Excited levels of a Coulomb-plus-square-root potential for bottomonium, bounded by tangent power laws

In the continuum in three dimensions, H = −0.2∇² + V(r), in GeV and GeV⁻¹, for two quarks of mass 5, with V(r) = −0.2/r + 0.7√r. A level (n,ℓ) has n radial nodes and angular momentum ℓ. Bound (0,5), (1,4), (3,1), (4,0), (1,5), (3,4), (6,0), (2,8) and (0,20), with errors relative to each level's kinetic energy.

Bounds are rounded outwards (lower ones down, upper ones up). Errors and gaps come from the printed numbers.

Here V′ = 0.2/r² + 0.35/√r is positive, and V″ = −0.4/r³ − 0.175/r^(3/2). If V is a convex function of h(r), each tangent c + a h lies below V and bounds every level from below, by min–max. Concavity gives upper bounds. Any contact radius t is valid. The tables round the best t, and give the tangent's a and c, the level in the potential a h, and the bound that results. Errors are measured from the middle of the node count's intervals, in the last table.

For h = −1/r, rV″ + 2V′ = 0.525/√r is positive, so V is convex in h. Then a = 0.2 + 0.35t^(3/2) and c = 1.05√t. The Coulomb levels give E ≥ c − 1.25a²/N², with N = n + ℓ + 1. This is best where t³V′ = 0.2t + 0.35t^(5/2) equals 0.4N².
level | N | t | a | c | level of a h | lower | error
(0,5) | 6 | 4.3 | 3.3208 | 2.1773 | −0.3829 | 1.794 | 9.1%
(1,4) | 6 | 4.3 | 3.3208 | 2.1773 | −0.3829 | 1.794 | 26%
(3,1) | 5 | 3.7 | 2.691 | 2.0197 | −0.3621 | 1.657 | 65%
(4,0) | 5 | 3.7 | 2.691 | 2.0197 | −0.3621 | 1.657 | 79%
(1,5) | 7 | 4.9 | 3.9963 | 2.3243 | −0.4074 | 1.916 | 23%
(3,4) | 8 | 5.5 | 4.7145 | 2.4625 | −0.4341 | 2.028 | 44%
(6,0) | 7 | 4.9 | 3.9963 | 2.3243 | −0.4074 | 1.916 | 83%
(2,8) | 11 | 7.1 | 6.8215 | 2.7978 | −0.4807 | 2.317 | 24%
(0,20) | 21 | 12 | 14.749 | 3.6373 | −0.6166 | 3.020 | 2.8%

For h = r², rV″ − V′ = −0.6/r² − 0.525/√r is negative, so V is concave in h. Then a = 0.1/t³ + 0.175/t^(3/2) and c = 0.525√t − 0.3/t. The oscillator gives E ≤ c + M√(0.2a), with M = 4n + 2ℓ + 3. This is best where t³V′ = 0.2t + 0.35t^(5/2) equals 0.1M².
level | M | t | a | c | level of a h | upper | error
(0,5) | 13 | 4.6 | 0.018765 | 1.0608 | 0.7964 | 1.858 | 7.2%
(1,4) | 15 | 5.2 | 0.015469 | 1.1395 | 0.8343 | 1.974 | 18%
(3,1) | 17 | 5.8 | 0.01304 | 1.2126 | 0.8682 | 2.081 | 36%
(4,0) | 19 | 6.3 | 0.01146686 | 1.27012 | 0.90989 | 2.181 | 40%
(1,5) | 17 | 5.8 | 0.01304 | 1.2126 | 0.8682 | 2.081 | 16%
(3,4) | 23 | 7.4 | 0.0089402 | 1.3876 | 0.9726 | 2.361 | 27%
(6,0) | 27 | 8.4 | 0.0073569 | 1.4859 | 1.0357 | 2.522 | 39%
(2,8) | 27 | 8.4 | 0.0073569 | 1.4859 | 1.0357 | 2.522 | 16%
(0,20) | 43 | 12.2 | 0.0041618 | 1.8092 | 1.2406 | 3.050 | 2.0%

For h = √r, rV″ + V′/2 = −0.3/r² is negative, so V is concave in h. Then a = 0.4/t^(3/2) + 0.7 and c = −0.6/t. By scaling, E ≤ c + 0.2ε(5a)^(4/5), where ε is a node-count bound for −∇² + √r.
level | ε | t | a | c | level of a h | upper | error
(0,5) | 3.4425 | 4.5 | 0.741903 | −0.13333 | 1.96498 | 1.8317 | 0.48%
(1,4) | 3.5728 | 4.8 | 0.7380363 | −0.12500 | 2.03085 | 1.9059 | 1.3%
(3,1) | 3.6474 | 5.1 | 0.73473 | −0.1176 | 2.0658 | 1.949 | 4.5%
(4,0) | 3.7934 | 5.5 | 0.73101 | −0.1091 | 2.1398 | 2.031 | 6.3%
(1,5) | 3.7705 | 5.4 | 0.731876 | −0.11111 | 2.12890 | 2.0178 | 0.95%
(3,4) | 4.1727 | 6.7 | 0.723065 | −0.08955 | 2.33327 | 2.2438 | 1.6%
(6,0) | 4.3647 | 7.3 | 0.72028 | −0.0822 | 2.4331 | 2.351 | 4.6%
(2,8) | 4.5308 | 7.9 | 0.718014 | −0.07595 | 2.51934 | 2.4434 | 0.59%
(0,20) | 5.6054 | 12.1 | 0.70950346 | −0.049587 | 3.087281 | 3.03770 | 0.035%

A validated node count gives the true levels. They are shown with the gap between the best bounds above, the uncertified kinetic energy and mean radius, and the local power 1 + rV″/V′ there:
level | E between | envelope gap | ⟨T⟩ | ⟨r⟩ | power
(0,5) | 1.82981 and 1.82982 | 9.6% | 0.394 | 4.54 | 0.42
(1,4) | 1.90052 and 1.90053 | 27% | 0.408 | 4.99 | 0.43
(3,1) | 1.9301 and 1.9302 | 69% | 0.421 | 5.34 | 0.43
(4,0) | 2.0032 and 2.0033 | 85% | 0.439 | 5.78 | 0.44
(1,5) | 2.01373 and 2.01374 | 24% | 0.427 | 5.56 | 0.44
(3,4) | 2.23644 and 2.23645 | 46% | 0.470 | 6.97 | 0.45
(6,0) | 2.3279 and 2.3280 | 88% | 0.496 | 7.73 | 0.46
(2,8) | 2.44041 and 2.44042 | 25% | 0.505 | 8.11 | 0.46
(0,20) | 3.037481 and 3.037482 | 2.9% | 0.618 | 12.2 | 0.48

Of the eight steps between these levels in order of energy, the envelopes prove (1,5) < (3,4) and (2,8) < (0,20). Convexity in −1/r itself (Baumgartner–Grosse–Martin) puts (1,4) above (0,5) and (4,0) above (3,1), in fact by 0.071 and 0.073.